Ground-space overlaps and the gap of a 4-state chain with a matrix-product ground state

On an infinite chain with the states |0⟩, |1⟩, |2⟩, |3⟩, Ω has amplitudes ⋯A(s₁)A(s₂)⋯, where
A(0) = [[0,2], [1,−1]]
A(1) = [[0,1], [2,1]]
A(2) = [[2,1], [0,1]]
A(3) = [[2,−1], [2,1]]
In H = Σhᵢ, each h projects 2 adjacent sites on the kernel of their density matrix in Ω. Bound the bulk gap Δ.

All bounds are rounded outwards (lower ones down, upper ones up). Percentages come from the printed bounds.

The entries of A(s₁)A(s₂) give the 2-site states that occur in Ω:
(1,1): 2|00⟩ + 4|01⟩ + 4|03⟩ + |10⟩ + 2|11⟩ + 2|13⟩ + |20⟩ + 2|21⟩ + 4|22⟩ + 6|23⟩ − |30⟩ − 2|31⟩ + 4|32⟩ + 2|33⟩
(1,2): −2|00⟩ + 2|01⟩ + 2|02⟩ + 2|03⟩ − |10⟩ + |11⟩ + |12⟩ + |13⟩ + 3|20⟩ + 3|21⟩ + 3|22⟩ − |23⟩ + 5|30⟩ + |31⟩ + |32⟩ − 3|33⟩
(2,1): −|00⟩ − 2|01⟩ + 2|02⟩ + |10⟩ + 2|11⟩ + 4|12⟩ + 6|13⟩ + |20⟩ + 2|21⟩ + 2|23⟩ + |30⟩ + 2|31⟩ + 4|32⟩ + 6|33⟩
(2,2): 3|00⟩ − 2|03⟩ + 3|10⟩ + 3|11⟩ + 3|12⟩ − |13⟩ − |20⟩ + |21⟩ + |22⟩ + |23⟩ + 3|30⟩ + 3|31⟩ + 3|32⟩ − |33⟩
They span 4 of 16 dimensions. Products of length 1 span all 2×2 matrices and 2 sites have exactly 4 zero-energy states. So on any longer stretch those differ only by their end indices, and Ω is the infinite chain's only one.

Lower bounds. Let εₘ be the least nonzero level of m consecutive terms with open ends. Terms more than 1 apart commute, so their products are ≥ 0, and ‖h‖ ≤ 1. Squaring the block and adding its translates, as Knabe did, then gives Δ ≥ (mεₘ − 1)/(m − 1). Gosset and Mozgunov's weights j(m + 1 − j) on the terms give (25/21)(ε₄ − 1/5) at m = 4. A semidefinite program also finds a γ for which H² − γH splits into positive m-term pieces and positive distant products, so Δ ≥ γ.
m | largest matrix | εₘ ≥ | Knabe | Gosset–Mozgunov | unknowns in the program | γ | seconds
2 | 64 | 0.3646 | none | none | 78 | 0.256 | 0.07
3 | 256 | 0.3402 | 0.0103 | 0.0558 | 1830 | 0.3009 | 5
4 | 1024 | 0.3307 | 0.1076 | 0.155 | – | not run | 1

The transfer map E(X) = ΣA(s)XA(s)ᵀ is [[8,0,0,7], [4,4,2,−1], [4,2,4,−1], [9,3,3,4]] on X₁₁,X₁₂,X₂₁,X₂₂. From (x − 1)(x − 2)²(x − 15) = 0 its top eigenvalue is λ = 15, with left eigenvector L = [[5,1], [1,3]] and right R = [[3,1], [1,3]]. The next in modulus is 2, so the correlation length is 0.496.

Inner products of n-site ground states are entries of Eⁿ:
E²: [[127,21,21,84], [47,17,13,18], [47,13,17,18], [132,30,30,73]]
E³: [[1940,378,378,1183], [658,148,140,371], [658,140,148,371], [1953,399,399,1156]]
E⁴: [[29191,5817,5817,17556], [9755,1985,1969,5802], [9755,1969,1985,5802], [29220,5862,5862,17497]]
They fix δ = ‖G_XY G_YZ − G_XYZ‖, where G projects on the zero-energy states of adjacent stretches X, Y, Z. Following Fannes, Nachtergaele and Werner, cover the chain by blocks XY of m terms, s = |X| = |Z| sites apart. Each is at least εₘ(1 − G), and those projectors add up to an operator with gap at least 1 − 2δ. Averaging over the s placements gives Δ ≥ (s/m)εₘ(1 − 2δ):
2+1+2 sites: δ ≤ 0.587, no bound
2+2+2 sites: δ ≤ 0.116, Δ ≥ (2/3)·0.3402·0.768 ≥ 0.174
3+2+3 sites: δ ≤ 0.115, Δ ≥ (3/4)·0.3307·0.77 ≥ 0.190
Nachtergaele's martingale method instead sorts an excitation by the leftmost site Z at which it leaves the ground space. If YZ has n sites and m terms, X is infinite and δ√n < 1, then Δ ≥ εₘ(1 − δ√n)²/m:
∞+2+1 sites: δ ≤ 0.119, δ√3 ≤ 0.207, Δ ≥ 0.3646·0.793²/2 ≥ 0.114
∞+3+1 sites: δ ≤ 0.0186, δ√4 ≤ 0.038, Δ ≥ 0.3402·0.962²/3 ≥ 0.104
∞+4+1 sites: δ ≤ 0.00266, δ√5 ≤ 0.006, Δ ≥ 0.3307·0.994²/4 ≥ 0.0816

One site has density matrix [[32,22,26,6], [22,41,31,33], [26,31,57,39], [6,33,39,65]]/195. A single mode Σₓe^(ikx)(Oₓ − ⟨O⟩)Ω is orthogonal to Ω, so Δ is at most its energy f/S, where f and S are the Fourier sums over all x of ⟨O₀†HOₓ⟩ and of the connected Cₓ = ⟨O₀†Oₓ⟩. Cₓ and S come from unrounded values. The 9 best distinct bounds from the |s⟩⟨t|, with k the best multiple of π/2 or π/3 for each O:
O | ⟨O⟩ | C₀, C₁, C₂ | f | k | S | Δ ≤
|0⟩⟨0| | 32/195 | 0.137, −0.00642, −0.00149 | 0.191 − 0.00783 cos k | 2π/3 | 0.145 | 1.35
|1⟩⟨2| | 31/195 | 0.267, 0.0188, 0.0108 | 0.388 − 0.0233 cos k | 0 | 0.331 | 1.11
|2⟩⟨0| | 2/15 | 428/2925, 8/2925, 0.0106 | 0.228 − 0.0134 cos k | 0 | 0.178 | 1.21
|2⟩⟨1| | 31/195 | 0.185, 0.0188, 0.0108 | 0.279 + 0.0121 cos k | 0 | 0.249 | 1.17
|2⟩⟨3| | 1/5 | 22/75, 4/65, 0.00374 | 0.445 + 0.0949 cos k | 0 | 0.424 | 1.28
|3⟩⟨0| | 2/65 | 0.163, 0.0223, 0.00297 | 0.1754 + 0.004746 cos k | 0 | 0.2146 | 0.840
|3⟩⟨1| | 11/65 | 0.182, −0.0146, −0.00386 | 0.2116 − 0.03502 cos k | π/2 | 0.1892 | 1.12
|3⟩⟨2| | 1/5 | 82/325, 4/65, 0.00374 | 0.244 + 0.0573 cos k | 0 | 0.383 | 0.787
|3⟩⟨3| | 1/3 | 2/9, −28/975, −28/14625 | 0.291 − 0.0550 cos k | π | 323/1170 | 1.26
Optimizing a plane wave of one tensor that replaces the A's on 1, 2, 3, 4 sites (12, 48, 192, 768 parameters, 4 s) gives Δ ≤ 0.3045, 0.3027, 0.3025, 0.3025 at k = 0.

So 0.3009 ≤ Δ ≤ 0.3025, a width of 0.53% of the upper bound. Overlapping blocks reach 63% of the upper bound, and the martingale method 38%.